Stability against breakup of charges (−2, +3, −1, −1) of masses (10, 1.5, 1, 1)

Four point charges move in continuous three-dimensional space, with H = Σ pᵢ²/2mᵢ + Σᵢ<ⱼ qᵢqⱼ/rᵢⱼ and ħ = 1. Particles 1 to 4 have charges −2, +3, −1, −1 and masses 10, 1.5, 1, 1. E is the bottom of the spectrum, at zero total momentum, with identical particles symmetric in space. Labels such as 12 name groups of particles. Is there a bound state, and by how much?

All bounds are rounded outwards (lower ones down, upper ones up). Percentages come from the printed numbers and, except the first trial function's, are rounded down.

By the HVZ theorem the continuum starts at the lowest breakup into two fragments. A trial energy proves binding only against lower bounds on those. A fragment with no attraction counts as 0, and a pair with attraction −g/r and ν = 1/mᵢ + 1/mⱼ has −g²/(2ν). Triples are bounded below by a verified local energy (Barta) or by their pairs. Upper bounds come from Gaussians or from their own breakups. Rounded outwards:
12: g = 6, ν = 23/30, energy [−23.4783, −23.4782]
23, 24: g = 3, ν = 5/3, energy −2.7
123, 124: [−23.9930, −23.9280], at least 1.9% below its pair 12
234: [−4.4293, −4.4230], at least 63% below its pair 23

The breakups, up to symmetry, are:
fragments | their charges | energy
123 + 4 | 0, −1 | [−23.9930, −23.9280]
12 + 34 | +1, −2 | [−23.4783, −23.4782]
234 + 1 | +1, −2 | [−4.4293, −4.4230]
13 + 24 | −3, +2 | −2.7
134 + 2 | −4, +3 | 0
The lowest is 123 + 4.

A first trial function is exp(−Σ aᵢⱼrᵢⱼ²), with a₁₂ = 17, a₂₃ = a₂₄ = 0.044 and the rest zero. Its kinetic energy is (3/2)Σaν ≈ (3/2)(17 × 23/30 + 2 × 0.044 × 5/3) ≈ 19.77. Each ⟨1/r⟩ is √(8/(πΩ)), where Ω is the pair's resistance in a network of conductances aᵢⱼ: Ω₁₂ = 0.05882, Ω₁₃ = Ω₁₄ = 22.79, Ω₂₃ = Ω₂₄ = 22.73, Ω₃₄ = 45.45. The potential energy is −6 × 6.580 + 4 × 0.3343 − 6 × 0.3347 + 0.2367 ≈ −39.91. The total, about −20.14, is 16% short of −23.9930.

Sums of such Gaussians, symmetrized and with every aᵢⱼ locally optimized as a random search adds terms, under a growing cap on their widths, give in ball arithmetic the upper bounds U. Margins are relative, and rounded down.
Gaussians | U | margin below −23.9930 | below −23.9280 (no proof) | seconds
1 | −20.32 | −15.4% | −15.1% | 0.04
3 | −23.73 | −1.10% | −0.828% | 0.1
8 | −23.90 | −0.388% | −0.118% | 0.3
20 | −23.9407 | −0.218% | 0.0530% | 1.0
60 | −23.9506 | −0.177% | 0.0944% | 2.7
200 | −23.9515 | −0.173% | 0.0982% | 12

The best U is 0.024 below the fragments' own upper bound, but two upper bounds prove nothing. Binding stays unproved until 123 + 4 can be shown to lie above −23.9515. A separate splitting of H into triples gives E ≥ −24.043, so the binding energy is at most 0.115.

In the last trial state (⟨1/r⟩ is rounded so as to raise the energy, and ⟨r⟩ is uncertified):
pairs | qᵢqⱼ | ⟨1/r⟩ | ⟨r⟩ | ⟨r⟩ of the pair alone
12 | −6 | 7.8255 | 0.192 | 0.192
13, 14 | +2 | 0.60094 | 3.05 | –
23, 24 | −3 | 0.60508 | 3.05 | 0.833
34 | +1 | 0.27696 | 4.94 | –